Local energies of the spin-(½, 1) Ising chain with single-ion anisotropy and a field along x

Each cell n ∈ ℤ has spins aₙ and bₙ of lengths ½ and 1 (ħ = 1), and

H = Σₙ [−aᶻₙbᶻₙ − bᶻₙaᶻₙ₊₁ + 2 (bᶻₙ)² − aˣₙ − bˣₙ].

Bound the ground-state energy per cell, e, by Barta's inequality with Jastrow functions.

Bounds are rounded outwards (lower ones down, upper ones and ⟨H⟩ up). Gaps come from the printed bounds.

No off-diagonal element in the z basis is positive. The ground state is then nonnegative, so for any ψ > 0, e is an average of the local energy Hψ/ψ per cell over configurations, and at least its minimum. For spins of length s and z component m, put ψ = φ Π √binomial(2s, s + m). A step from m to m ± 1 then contributes s ∓ m in place of a square root. A pattern lists the sites in the order a₁, b₁, a₂, … and repeats. In patterns, +, 0 and − are m = 1, 0 and −1.

For φ = 1 the local energy is −0.5 on ↑+, −1.5 on ↑0, 1.5 on ↑− and −1 on ↑+↑0, and a search of all patterns finds nothing lower than −1.5.

For φ = Πₙ u^((bᶻₙ)²), lowering aᶻₙ multiplies φ by 1; lowering bᶻₙ, by u^(−2bᶻₙ + 1) (with the values before the move).

pattern | local energy | at u = 5/8
↑+ | 0.5 − u⁻¹ | −1.1000
↑0 | −0.5 − u | −1.1250
↑− | 2.5 − u⁻¹ | 0.9000
↑+↑0 | −0.5(u⁻¹ + u) | −1.1125

Each piece of the local energy depends on at most two consecutive spins, so a configuration is a path through overlapping words, and the lowest is a cycle. The table shows a few, including the lowest from a search of them all, the pattern ↑0, so e ≥ −1.125.

A matrix-product state of bond dimension 8 gives e ≤ −0.937404. Each row below optimizes one factor for every product of z components of its type and of even degree. Distances count places in the order above. The factors printed above were simplified, so a row of the same type can do better. A gap is the distance to −0.937404 as a fraction of that bound's depth below the infinite-temperature energy of 4/3.

products | factors | e ≥ | gap | some lowest patterns | ⟨H⟩ in ψ | time
one site | 1 | −1.119 | 8.0% | ↑+, ↑0 | −0.841 | 0.01 s
pairs, distance ≤ 1 | 3 | −0.961 | 1.0% | ↑+, ↑0, ↓+ | −0.93685 | 0.01 s
pairs, distance ≤ 2 | 5 | −0.9445 | 0.31% | ↑+, ↑0, ↓0 | −0.93723 | 0.02 s
pairs, distance ≤ 3 | 7 | −0.9442 | 0.30% | ↑0, ↑−, ↓+ | −0.93724 | 0.03 s
pairs, distance ≤ 4 | 9 | −0.9440 | 0.29% | ↑−, ↓+, ↑0↓0 | −0.93725 | 0.1 s
pairs, distance ≤ 5 | 11 | −0.9440 | 0.29% | ↑−, ↓+, ↑+↑0 | not computed | 0.5 s
degree ≤ 4, distance ≤ 2 | 9 | −0.9387 | 0.057% | ↑+, ↑0, ↓0 | −0.93739 | 0.05 s
degree ≤ 4, distance ≤ 3 | 19 | −0.93789 | 0.021% | ↑+, ↑0, ↓0 | −0.937404 | 0.1 s

So local energies and that state give −0.93789 ≤ e ≤ −0.937404. The lower bound comes from the optimized factors of the row “degree ≤ 4, distance ≤ 3”, by a separate certificate that is not printed. For comparison, locally translation-invariant density matrices on five spins give e ≥ −0.937473 (0.07 s), a gap of 0.000069, which is 7.0 times narrower than the 0.000486 of local energies. Altogether, with those density matrices, −0.937473 ≤ e ≤ −0.937404.